Keeping one direction of a positive remainder for a hindered plane rotor

(a) A plane rotor has H = −d²/dθ² + V with V = −(1/4) cos θ − (1/2) cos 2θ, on 2π-periodic functions and in units of its rotational constant. E₀ is its lowest energy among states odd in θ. Compare V with a solvable potential, then improve that bound by the Cauchy–Schwarz inequality.
(b) As in (a), with V = −cos θ − (1/2) cos 2θ.
(c) As in (a), with V = −4 cos θ − (1/2) cos 2θ.

Bounds are rounded outwards (lower ones down, upper ones up). Percentages come from the rounded numbers as printed.

(a) Writing ψ = f(θ) sin θ turns H into −∇² + V on f, where ∇²f = f″ + 2f′ cot θ, with weight sin²θ, and V gains the constant 1. With c = cos θ ∈ [−1, 1] and the constant 1 included, V = −c² − c/4 + 3/2.

Without V, H₀ has the levels n(n + 2), with φ = 1 at energy e₀ = 0 and a gap Δ = 3 above it. The remainder P = V − 1/4 is nonnegative,
  V − 1/4 = −c² − c/4 + 5/4 = (1 − c)(c + 5/4) ≥ 0
and dropping it gives E₀ ≥ 1/4.

Keep instead P ≥ |Pφ⟩⟨Pφ|/⟨P⟩ and H₀ ≥ e₀ + Δ(1 − |φ⟩⟨φ|). Their sum exceeds e₀ by at least the lower eigenvalue δ of a 2 × 2 matrix on the span of φ and Pφ, with trace Δ + ⟨P²⟩/⟨P⟩ and determinant Δ⟨P⟩. Averaging over the normalized measure, ⟨cⁿ⁺²⟩/⟨cⁿ⟩ = (n + 1)/(n + 4) and odd moments vanish, so ⟨c²⟩ = 1/4 and ⟨c⁴⟩ = 1/8. Then
  ⟨P⟩ = ⟨−c² − c/4 + 5/4⟩ = −1/4 + 5/4 = 1
  ⟨P²⟩ = ⟨c⁴ + c³/2 − 39c²/16 − 5c/8 + 25/16⟩ = 1/8 − 39/64 + 25/16 = 69/64
  trace = 3 + (69/64) = 261/64 and determinant = 3
so E₀ ≥ 1/4 + δ = 1/4 + 261/128 − √((261/128)² − 3) > 1.21306. From above, φ itself gives E₀ ≤ 1/4 + 1 = 5/4 = 1.25.

Take f = 1 + c/8 + c²/8, so that f′ = (−c/4 − 1/8) sin θ. With ⟨c⁶⟩ = 5/64 as well,
  norm = ⟨c⁴/64 + c³/32 + 17c²/64 + c/4 + 1⟩ = 1/512 + 17/256 + 1 = 547/512
  kinetic = ⟨−c⁴/16 − c³/16 + 3c²/64 + c/16 + 1/64⟩ = −1/128 + 3/256 + 1/64 = 5/256
  potential = ⟨−c⁶/64 − 9c⁵/256 − c⁴/4 − 69c³/256 − 85c²/128 + c/8 + 3/2⟩ = −5/4096 − 1/32 − 85/512 + 3/2 = 5331/4096
and E₀ ≤ (5/256 + 5331/4096)/(547/512) = 5411/4376 < 1.23652.

So 1.21306 ≤ E₀ ≤ 1.23652, a gap of 1.2% of the height above the bottom of the well (1.99). Numerically (uncertified) E₀ ≈ 1.235903. On the same scale the lower bounds 0.25000 and 1.21306 miss it by 50% and 1.1%, and the upper bounds 1.25000 and 1.23652 by 0.71% and 0.031%. The projection recovers 98% of what dropping P lost.

(b) With c = cos θ ∈ [−1, 1] and the constant 1 included, V = −c² − c + 3/2.

Without V, H₀ has the levels n(n + 2), with φ = 1 at energy e₀ = 0 and a gap Δ = 3 above it. The remainder P = V + 1/2 is nonnegative,
  V + 1/2 = −c² − c + 2 = (1 − c)(c + 2) ≥ 0
and dropping it gives E₀ ≥ −1/2.

Averaging over the normalized measure, ⟨cⁿ⁺²⟩/⟨cⁿ⟩ = (n + 1)/(n + 4) and odd moments vanish, so ⟨c²⟩ = 1/4 and ⟨c⁴⟩ = 1/8. Then
  ⟨P⟩ = ⟨−c² − c + 2⟩ = −1/4 + 2 = 7/4
  ⟨P²⟩ = ⟨c⁴ + 2c³ − 3c² − 4c + 4⟩ = 1/8 − 3/4 + 4 = 27/8
  trace = 3 + (27/8)/(7/4) = 69/14 and determinant = 21/4
so E₀ ≥ −1/2 + δ = −1/2 + 69/28 − √((69/28)² − 21/4) = 55/28 − √645/28 > 1.0572. From above, φ itself gives E₀ ≤ −1/2 + 7/4 = 5/4 = 1.25.

Take f = 1 + c/3 + c²/6, so that f′ = (−c/3 − 1/3) sin θ. With ⟨c⁶⟩ = 5/64 as well,
  norm = ⟨c⁴/36 + c³/9 + 4c²/9 + 2c/3 + 1⟩ = 1/288 + 1/9 + 1 = 107/96
  kinetic = ⟨−c⁴/9 − 2c³/9 + 2c/9 + 1/9⟩ = −1/72 + 1/9 = 7/72
  potential = ⟨−c⁶/36 − 5c⁵/36 − 37c⁴/72 − 17c³/18 − c² + 3/2⟩ = −5/2304 − 37/576 − 1/4 + 3/2 = 303/256
and E₀ ≤ (7/72 + 303/256)/(107/96) = 2951/2568 < 1.1492.

So 1.0572 ≤ E₀ ≤ 1.1492, a gap of 3.5% of the height above the bottom of the well (2.65). Numerically (uncertified) E₀ ≈ 1.14737. On the same scale the lower bounds −0.5000 and 1.0572 miss it by 62% and 3.4%, and the upper bounds 1.2500 and 1.1492 by 3.9% and 0.069%. The projection recovers 95% of what dropping P lost.

(c) With c = cos θ ∈ [−1, 1] and the constant 1 included, V = −c² − 4c + 3/2.

Without V, H₀ has the levels n(n + 2), with φ = 1 at energy e₀ = 0 and a gap Δ = 3 above it. The remainder P = V + 7/2 is nonnegative,
  V + 7/2 = −c² − 4c + 5 = (1 − c)(c + 5) ≥ 0
and dropping it gives E₀ ≥ −7/2.

Averaging over the normalized measure, ⟨cⁿ⁺²⟩/⟨cⁿ⟩ = (n + 1)/(n + 4) and odd moments vanish, so ⟨c²⟩ = 1/4 and ⟨c⁴⟩ = 1/8. Then
  ⟨P⟩ = ⟨−c² − 4c + 5⟩ = −1/4 + 5 = 19/4
  ⟨P²⟩ = ⟨c⁴ + 8c³ + 6c² − 40c + 25⟩ = 1/8 + 3/2 + 25 = 213/8
  trace = 3 + (213/8)/(19/4) = 327/38 and determinant = 57/4
so E₀ ≥ −7/2 + δ = −7/2 + 327/76 − √((327/76)² − 57/4) > −1.27. From above, φ itself gives E₀ ≤ −7/2 + 19/4 = 5/4 = 1.25.

Take f = 1 + 2c + c², so that f′ = (−2c − 2) sin θ. With ⟨c⁶⟩ = 5/64 as well,
  norm = ⟨c⁴ + 4c³ + 6c² + 4c + 1⟩ = 1/8 + 3/2 + 1 = 21/8
  kinetic = ⟨−4c⁴ − 8c³ + 8c + 4⟩ = −1/2 + 4 = 7/2
  potential = ⟨−c⁶ − 8c⁵ − 41c⁴/2 − 22c³ − 8c² + 2c + 3/2⟩ = −5/64 − 41/16 − 2 + 3/2 = −201/64
and E₀ ≤ (7/2 − 201/64)/(21/8) = 23/168 < 0.14.

So −1.27 ≤ E₀ ≤ 0.14, a gap of 31% of the height above the bottom of the well (4.53). Numerically (uncertified) E₀ ≈ 0.030. On the same scale the lower bounds −3.50 and −1.27 miss it by 78% and 29%, and the upper bounds 1.25 and 0.14 by 27% and 2.4%. The projection recovers 63% of what dropping P lost. Temple's inequality can't use this φ and this gap, because ⟨P⟩ ≥ Δ.